A particle in an undecomino

· A · · ·
· B · C D
· E F G ·
H I J · ·
· K · · ·

A to K are unit squares. Bound the lowest eigenvalue λ of the continuum −∇² in the lettered region, with ψ = 0 on its walls. How is the kinetic energy shared between the directions?

Bounds, including the ranges in percent, are rounded outwards (lower ones down, upper ones up). Gaps and those ranges come from the printed bounds.

Enlarging the region lowers λ, so the enclosing 5×5 box gives λ ≥ π²(1/25 + 1/25) ≥ 0.7895. Rounding it into a disc of the same area 11 also lowers it (Faber–Krahn), so λ ≥ 2.4048²π/11 ≥ 1.651. Along a wall-to-wall chord of length ℓ, the kinetic energy is at least π²/ℓ² per unit probability. Summed over the axis-parallel chords through a point, 1/ℓ² is 1/25 + 1/9 = 34/225 in E and I; 1/9 + 1/4 = 13/36 in F, G and J; 1/4 + 1/4 = 1/2 in C; 1/25 + 1 = 26/25 in A, B and K; 1/9 + 1 = 10/9 in H; 1/4 + 1 = 5/4 in D. So λ ≥ 34π²/225 ≥ 1.491.

The inscribed 2×2 rectangle EFIJ gives λ ≤ π²/2 ≤ 4.935. A better trial state mixes the normalized ground states of four rectangles, each extended by zero: u₁ on EFIJ (2×2, level 4.935), u₂ on ABEIK (1×5, level 10.27), u₃ on EFG (3×1, level 10.97) and u₄ on HIJ (3×1, level 10.97). Where they overlap, (∫uᵢuⱼ, ∫∇uᵢ·∇uⱼ) is (0.442, 1.27) for u₁u₂; (0.486, 1.74) for u₁u₃ and u₁u₄; (0.202, 0.302) for u₂u₃; (0.326, 0.488) for u₂u₄. These are rounded to the safe side, and ψ = 10u₁ + 2u₂ + u₃ + u₄ has ∫ψ² ≥ 145.232 and ∫|∇ψ|² ≤ 680.08, so λ ≤ 4.683.

Hersch's method gives each shared edge its own number p, and adds p∫ψ² over that edge to the energy on one side and −p∫ψ² on the other, which changes nothing in total. Each square then separates into intervals with these Robin coefficients at their ends (∞ at walls), and λ is at least the lowest square's level. The table gives each interval's two coefficients and its ground state, with rounded constants and coordinates measured within the square, and adds up the exact levels, each rounded down.

square | x ends: ground state | y ends: ground state | level ≥
A | (∞, ∞): sin(πx) | (−2.5, ∞): sinh(2.46(1−y)) | 9.86 − 6.08 = 3.78
B | (∞, ∞): sin(πx) | (−2.5, 2.5): exp(−2.5y) | 9.86 − 6.25 = 3.61
C | (∞, 2.5): sin(2.38x) | (−1.6, ∞): sinh(1.43(1−y)) | 5.66 − 2.04 = 3.62
D | (−2.5, ∞): sinh(2.46(1−x)) | (∞, ∞): sin(πy) | −6.08 + 9.86 = 3.78
E | (∞, 0.3): sin(1.74x) | (−0.4, 2.5): sin(0.797(1−y) + 0.31) | 3.03 + 0.63 = 3.66
F | (−0.3, 1.4): sin(0.702(1−x) + 0.46) | (0.3, ∞): sin(1.74(1−y)) | 0.49 + 3.03 = 3.52
G | (−1.4, ∞): sinh(1.14(1−x)) | (∞, 1.6): sin(2.20y) | −1.31 + 4.83 = 3.52
H | (∞, −2.5): sinh(2.46x) | (∞, ∞): sin(πy) | −6.08 + 9.86 = 3.78
I | (2.5, 0.3): sin(1.31x + 0.48) | (2.5, 0.4): sin(1.36y + 0.50) | 1.72 + 1.84 = 3.56
J | (−0.3, ∞): sin(1.35(1−x)) | (∞, −0.3): sin(1.35y) | 1.82 + 1.82 = 3.64
K | (∞, ∞): sin(πx) | (∞, −2.5): sinh(2.46y) | 9.86 − 6.08 = 3.78

Hence λ ≥ 3.52, set by F and G. Subdividing tightens this. Each row below uses the optimal p on its grid for the lower bound, and Rayleigh–Ritz with piecewise biquadratic functions for the upper one. Graded parts grow as 1:3:5:… from both ends.

parts per side | numbers p | functions | lower | upper | gap/upper | time
1 | 11 | 23 | 3.60 | 4.14 | 13% | 7 ms
2 equal | 66 | 133 | 3.76 | 4.07 | 7.6% | 20 ms
4 equal | 308 | 617 | 3.89 | 4.05 | 4.0% | 40 ms
8 equal | 1320 | 2641 | 3.964 | 4.031 | 1.7% | 0.1 s
8 graded | 1320 | 2641 | 3.993 | 4.025 | 0.80% | 0.1 s
16 graded | 5456 | 10913 | 4.0144 | 4.0236 | 0.23% | 0.7 s

The certificate's 3.52 closes 79% of the gap between Faber–Krahn's 1.651 and the upper bound 4.0236.

Let T be the ground state's kinetic energy along the x axis. Multiplying that term by t is the same as dividing lengths along the axis by √t, and the new level is at most 4.0236 + (t − 1)T.

t | lower | upper | hence
0.25 | 2.0154 | 2.0236 | T ≤ 2.68
0.64 | 3.221 | 3.234 | T ≤ 2.23
0.81 | 3.610 | 3.625 | T ≤ 2.18
1.21 | 4.418 | 4.436 | T ≥ 1.87
1.44 | 4.841 | 4.861 | T ≥ 1.85
4 | 8.776 | 8.814 | T ≥ 1.58

With 4.0144 ≤ λ ≤ 4.0236, T is 46% to 55% of λ along x (the best trial state has 50.3%).